Random springs in a harmonic chain of fused hexagons: the zero-point energy

Atoms of mass 1 on the infinite chain of fused hexagons (two legs ABAB…, with rungs between the A sites) have one displacement x each. An A site (1/2 of all) has 2 leg bonds and 1 rung bond, and a B site has 2 leg bonds. A bond costs ½K(x_i − x_j)², with K = 2 (leg) and 1 (rung), and each site has a tether x². Independently, with probability 2/3, each bond has its stiffness multiplied by 1/9.
Bound the quantum ground-state energy per atom, e, with ħ = 1.

Bounds and ranges, including those in percent, are rounded outwards (lower ends down, upper ends up). Gaps and other percentages come from the printed bounds.

Let ξ = 1 or 1/9 be the factor on a bond's stiffness, so that ξ_k = ⟨ξᵏ⟩ = 11/27, 83/243, 731/2187, 6563/19683. With D the force-constant matrix in mass-weighted coordinates, e = ½ tr √D per atom. This is 1.237930 to 1.237931 if every ξ = 1, and 0.788850 to 0.788851 if every ξ = 1/9. It is jointly concave in the ξ's and, as a trace norm, jointly convex in their square roots. By Jensen's inequality, the uniform crystal with ξ = 11/27 gives e ≤ 0.9663, and that with ξ = 25/81 = ⟨√ξ⟩² gives e ≥ 0.9118. Raising one ξ lowers D^(−1/2), and with it the slope of e in any other, so e is also concave in the probability. Two pure domains thus give e ≥ 1/3 × 1.237930 + 2/3 × 0.788850 ≥ 0.9385.

At most μ₀ = 1 mode per atom can have ω > 0. The moments μ_k = tr Dᵏ per atom are sums over closed walks on the springs. Staying on one has the weight K(1/m_i + 1/m_j), and stepping to another at the same atom ±K/m (a tether is a spring with one end fixed). Using one bond j times brings a factor ξ_j:
μ₁ = 2 + (9/2)ξ₁ = 23/6
μ₂ = 4 + 18ξ₁ + 17ξ₂ + 12ξ₁² = 4649/243
μ₃ = 8 + 54ξ₁ + 102ξ₂ + 72ξ₁² + 66ξ₃ + 132ξ₁ξ₂ + 12ξ₁³ = 774398/6561
μ₄ = 16 + 144ξ₁ + 408ξ₂ + 288ξ₁² + 528ξ₃ + 1056ξ₁ξ₂ + 96ξ₁³ + 260ξ₄ + 672ξ₁ξ₃ + 360ξ₂² + 312ξ₁²ξ₂ ≈ 829.6407

Now 2e sums ω over the modes, and μ_k sums ω²ᵏ. By Hölder's inequality, e ≤ ½√(μ₀μ₁) ≤ 0.9790 and e ≥ ½√(μ₁³/μ₂) ≥ 0.8579. Polynomials that are nonnegative for ω ≥ 0 and have no odd power beyond ω, summed over the modes, do better:
(ω − 1.5)²(ω − 2.5)²(ω² + 8ω + 19.75) = ω⁶ − 20.75ω⁴ + 238.1875ω² − 480ω + 277.734375 ≥ 0, so 960e ≤ 277.734375μ₀ + 238.1875μ₁ − 20.75μ₂ + μ₃, or e ≤ 0.9499.
ω(ω − 2)²(ω − 2.5)²(404ω³ + 3636ω² + 11821ω + 14580) = 404ω⁸ − 8682ω⁶ + 72845.25ω⁴ − 360575ω² + 364500ω ≥ 0, so 729000e ≥ 360575μ₁ − 72845.25μ₂ + 8682μ₃ − 404μ₄, or e ≥ 0.9302.

Such polynomials with n double roots need the moments up to μ_2n, and the best roots are Gauss nodes. The moments are exact, from an expansion in the fluctuations of ξ with the listed number of terms.
n | μ_2n/μ_(2n−1) | terms | e ≥ | e ≤ | gap/upper bound | seconds from n − 1 to n
2 | 7.03 | 85 | 0.9386 | 0.9485 | 1.0% | 0.002
3 | 7.92 | 351 | 0.94642 | 0.94744 | 0.11% | 0.002
4 | 8.37 | 1305 | 0.947201 | 0.947350 | 0.016% | 0.006
5 | 8.67 | 4644 | 0.947320 | 0.947341 | 0.0022% | 0.02
6 | 8.89 | 15833 | 0.947336 | 0.947340 | 0.00042% | 0.06
In all, 0.947336 ≤ e ≤ 0.947340.

The random mixture lies 0.936% to 0.938% above two pure domains. At other probabilities, with n = 9:
probability | μ₁ | μ₂ | e ≥ | e ≤ | excess over domains
0.1 | 6.1 | 45.682 | 1.196625 | 1.196626 | 0.301% to 0.303%
0.25 | 5.5 | 3083/81 | 1.133148 | 1.133149 | 0.665% to 0.666%
0.5 | 4.5 | 2131/81 | 1.023324 | 1.023325 | 0.980% to 0.981%
0.75 | 3.5 | 425/27 | 0.908525 | 0.908526 | 0.821% to 0.822%
0.9 | 2.9 | 2243/225 | 0.837298 | 0.837299 | 0.424% to 0.425%